The lowest S° level of three bosons on a centre of charge 6: Temple's bound with correlated Gaussians

Three identical spinless bosons of unit mass and charge −1 move around a fixed charge Z = 6. In the continuum and in atomic units, H = Σᵢ(pᵢ²/2 − 6/rᵢ) + Σᵢ<ⱼ 1/rᵢⱼ. The sector S° has L = 0 and odd parity, with multiplets at E₁ ≤ E₂ ≤ …. Enclose E₁.

Bounds and ranges are rounded outwards (lower ends down, upper ends up), with c and η rounded up, and ρ − U and ρ − E₁ down. The tables' gaps and shares come from the printed numbers.

Without repulsion S° begins with 2p3p4p and 2p3d4d at −7.625. With hydrogenic orbitals of charge ζ, the repulsion in 2p3p4p S° is, in Slater integrals, F⁰(2p,3p) − F²(2p,3p)/5 − G⁰(2p,3p) + G²(2p,3p)/5 + F⁰(2p,4p) − F²(2p,4p)/5 − G⁰(2p,4p) + G²(2p,4p)/5 + F⁰(3p,4p) − F²(3p,4p)/5 − G⁰(3p,4p) + G²(3p,4p)/5 ≈ (0.09394 − 2022/390625 − 0.009909 + 0.002265 + 1457/26244 − 13/6561 − 560/177147 + 8.008×10⁻⁴ + 0.04749 − 0.003290 − 0.004428 + 0.001061)ζ ≤ 0.1732ζ. So E₁ ≤ (61/288)(ζ² − 12ζ) + 0.1732ζ, or −6.621 at ζ = 5.59. Temple's inequality needs a proved ρ ≤ E₂ above the trial energy U, and −7.625 falls 1.0 short of this one. Bazley's inequality 1/r₁₂ ≥ P(P r₁₂ P)⁻¹P gives solvable Hamiltonians below H, where P projects on pairs from a set of hydrogenic and compact Slater-type orbitals. All omitted orbitals of each l are lowered to the first of them (marked ≥) and feel no repulsion, so the lowest state that uses one is infinitely degenerate, and caps every bound.
orbitals | states | cap (core + omitted orbitals) | E₁ ≥ | E₂ ≥
no repulsion | – | – | −7.625 | −7.625
2p–4p, 3d–4d | 4 | Pᵉ + ≥5p at −6.774 | −6.774 | −6.774
2p–5p, 3d–5d, 4f | 19 | Pᵉ + ≥6p at −6.550 | −6.691 | −6.565
2p–6p, 3d–6d, 4f + 2 compact | 62 | Pᵉ + ≥7p at −6.411 | −6.680 | −6.562
2p–6p, 3d–6d, 4f + 14 compact | 364 | Pᵉ + ≥7p at −6.402 | −6.665 | −6.534
2p–7p, 3d–7d, 4f–5f + 25 compact | 1464 | Pᵉ + ≥8p at −6.315 | −6.665 | −6.531
We take ρ = −6.531.

Let ψ be a normalized sum of Gaussians exp(−Σ aᵢⱼ rᵢ·rⱼ) times u·(v × w), with u, v and w linear in the rᵢ, projected on S°. Put U = ⟨H⟩, R = (H − U)ψ and σ = ‖R‖. No spectrum lies between E₁ and ρ, so ⟨(H − E₁)(H − ρ)⟩ ≥ 0, which is Temple's E₁ ≥ U − σ²/(ρ − U). Gaussians lack cusps, so it can pay to discount R at high momenta. Inserting a weight 1/(H + c) > 0 replaces σ² by (ρ + c)⟨R,(H + c)⁻¹R⟩. Split H into kinetic and potential energy, T + V. In this sector H ≥ −6.665, so a dilation gives 0.88T + V ≥ −6.665/0.88. Hence H + c ≥ 0.12(T + 4) for c = 8.06 ≥ 0.12 × 4 + 6.665/0.88. As (ρ + c)/0.12 ≤ 12.8, the weighted bound is E₁ ≥ U − 12.8η/(ρ − U), for any η ≥ ⟨R,(T + 4)⁻¹R⟩. In ball arithmetic, with gaps relative to a binding energy of about 0.631:
Gaussians | U | ρ − U | σ² | Temple | η | weighted | its gap | seconds
1 | −6.24 | not positive | 6.42 | no bound | 0.275 | no bound | – | 0.05
5 | −6.6556 | 0.124 | 0.468 | −10.43 | 0.00309 | −6.975 | 51% | 0.3
20 | −6.66335 | 0.132 | 0.0592 | −7.112 | 3.18×10⁻⁴ | −6.6942 | 4.9% | 2.0
60 | −6.663848 | 0.132 | 0.00521 | −6.7034 | 1.54×10⁻⁵ | −6.66535 | 0.24% | 6.6
150 | −6.66386522 | 0.132 | 7.32×10⁻⁴ | −6.66942 | 9.84×10⁻⁷ | −6.6639607 | 0.015% | 23
350 | −6.663866202 | 0.132 | 1.13×10⁻⁴ | −6.664723 | 9.27×10⁻⁸ | −6.66387520 | 0.0014% | 100

To get η, use 1/(T + 4) ≤ 2.61 Σ t·exp(−tT) over t = 0.1, 0.01, …. For three of the bases, here is ⟨R,exp(−tT)R⟩ with its rounded share of the sum. At all smaller t it's replaced by σ².
t | five Gaussians | 60 Gaussians | 350 Gaussians
0.1 | 0.00505 (43%) | 2.48×10⁻⁵ (42%) | 1.29×10⁻⁷ (36%)
0.01 | 0.0372 (31%) | 2.26×10⁻⁴ (38%) | 1.44×10⁻⁶ (41%)
0.001 | 0.253 (21%) | 8.61×10⁻⁴ (15%) | 5.28×10⁻⁶ (15%)
10⁻⁴ | – | 0.00238 (4.0%) | 1.65×10⁻⁵ (4.6%)
the rest | 0.468 (4.4%) | 0.00521 (0.98%) | 1.13×10⁻⁴ (3.5%)

The last bound loses 12.8 × 9.27×10⁻⁸/0.132 = 8.99×10⁻⁶, where Temple's loses 1.13×10⁻⁴/0.132 = 8.56×10⁻⁴. Down the ladder the residual's effective kinetic energy σ²/η runs 23, 150, 190, 340, 740, 1200, against ⟨T⟩ ≈ 6.66. The earlier U lie 1.5, 2.7, 1.6, 1.2 and 1.0 times their η above the last U, whereas the bound has to allow for an error of 97.0η. The weighted bound first beats the comparison's −6.665 at 150 Gaussians. With ρ = −7.625 or −6.774 there would be no bound. Choosing the share of T and c afresh, the last gap would be 0.0019% with ρ = −6.565, 0.0018% with ρ = −6.562, 0.0015% with ρ = −6.534 and 0.0014% if ρ reached −6.529, a separate upper bound on E₂.

Thus −6.66387520 ≤ E₁ ≤ −6.663866202, with the lower bound from the weighted column at 350 Gaussians. Only a core of unnatural parity couples with a free boson to S°. The S° continuum starts at the lowest Pᵉ level of two bosons, which a separate calculation puts in [−6.0327066, −6.0327064]. So E₁ is bound by 0.6311596 to 0.6311688. By Eckart, at most (U − E₁)/(ρ − E₁) ≤ 9.00×10⁻⁶/0.132 ≤ 6.9×10⁻⁵ of ψ's weight is in other levels. Uncertified, ψ has ⟨rᵢ⟩ = 2.604, ⟨rᵢⱼ⟩ = 4.307, ⟨1/rᵢ⟩ = 0.78994 and ⟨1/rᵢⱼ⟩ = 0.2970, so ⟨V⟩ = −18 × 0.78994 + 3 × 0.2970 ≈ −13.33.

The same method at other charges:
Z | ρ without repulsion | ρ with Bazley's | Gaussians | U | η | weighted
4 | −3.3889 | −2.6973 | 350 | −2.771848233 | 6.55×10⁻⁸ | −2.77185190
10 | −21.181 | −19.287 | 350 | −19.53247365 | 1.75×10⁻⁷ | −19.5324939
18 | −68.625 | −65.136 | 350 | −65.60384054 | 8.74×10⁻⁷ | −65.604062